Ground state of 7 logarithmic charges on the interval (0, 1) beside 2 fixed charges

7 classical unit charges move on the interval (0, 1), with the pair energy −ln|x − x′|. Each also has the energy U(x) = −ln|x| − 3 ln|x − 1|, from a charge 1 fixed at 0 and a charge 3 fixed at 1. Find the lowest energy E₀, and how close small clusters come to it from below.

Bounds are rounded outwards (lower ones down, upper ones up). Gaps come from the printed bounds.

With the order fixed, every term is convex, so the energy lies above its tangent plane and a stationary point is that sector's minimum. Following Stieltjes, let y = Π(x − x_i). The force on x_i from the other mobile charges is y″/(2y′), and must equal U′ = −1/x − 3/(x − 1). So (x² − x)y″ + (8x − 2)y′ vanishes at all 7 zeros of y, and is a multiple of y. The leading power fixes the factor as 98.

The operator acts as x ↦ 8x − 2, x² ↦ 18x² − 6x, x³ ↦ 30x³ − 12x², x⁴ ↦ 44x⁴ − 20x³, x⁵ ↦ 60x⁵ − 30x⁴, x⁶ ↦ 78x⁶ − 42x⁵, x⁷ ↦ 98x⁷ − 56x⁶. Matching powers from the top, each coefficient is the one before times −14/5, −21/19, −5/9, −5/17, −3/20, −1/15, −1/49, so y is proportional to the shifted Jacobi polynomial 9690x⁷ − 27132x⁶ + 29988x⁵ − 16660x⁴ + 4900x³ − 735x² + 49x − 1, with zeros at 0.035, 0.114, 0.23, 0.373, 0.529, 0.687, 0.832.

The energy needs only symmetric functions. The discriminant Π(x_i − x_j)² is 2⁻⁸·3⁻¹·5⁻⁷·7⁷·11⁵·17⁻⁹·19⁻¹¹, while |y(0)| = 2⁻¹·3⁻¹·5⁻¹·17⁻¹·19⁻¹ and |y(1)| = 2⁻¹·3·5⁻¹·11·17⁻¹·19⁻¹. So
E₀ = 8 ln 2 − 1.5 ln 3 + 7.5 ln 5 − 3.5 ln 7 − 5.5 ln 11 + 8.5 ln 17 + 9.5 ln 19,
which lies between 48.023417 and 48.023418.

Cluster bounds, for comparison. Averaging over all subsets of m charges, E is 42/(m(m − 1)) times the mean energy of a subset in the weaker field tU, with t = (m − 1)/6. The same equation gives a subset's minimum. The last column is the gap per pair, relative to the unit coupling.
m | t | polynomial | best positions | minimum | factor | lower bound | gap
2 | 1/6 | 35x² − 28x + 2 | 0.079, 0.721 | 1.60016 | 21 | 33.603 | 69%
3 | 1/3 | 595x³ − 714x² + 210x − 10 | 0.059, 0.371, 0.77 | 5.77978 | 7 | 40.458 | 36%
4 | 1/2 | 210x⁴ − 336x³ + 168x² − 28x + 1 | 0.049, 0.239, 0.517, 0.796 | 12.48220 | 7/2 | 43.687 | 21%
5 | 2/3 | 19499x⁵ − 38998x⁴ + 27404x³ − 8060x² + 910x − 26 | 0.042, 0.174, 0.372, 0.599, 0.812 | 21.74269 | 21/10 | 45.659 | 11%
6 | 5/6 | … | 0.038, 0.137, 0.286, 0.464, 0.651, 0.824 | 33.58446 | 7/5 | 47.018 | 4.8%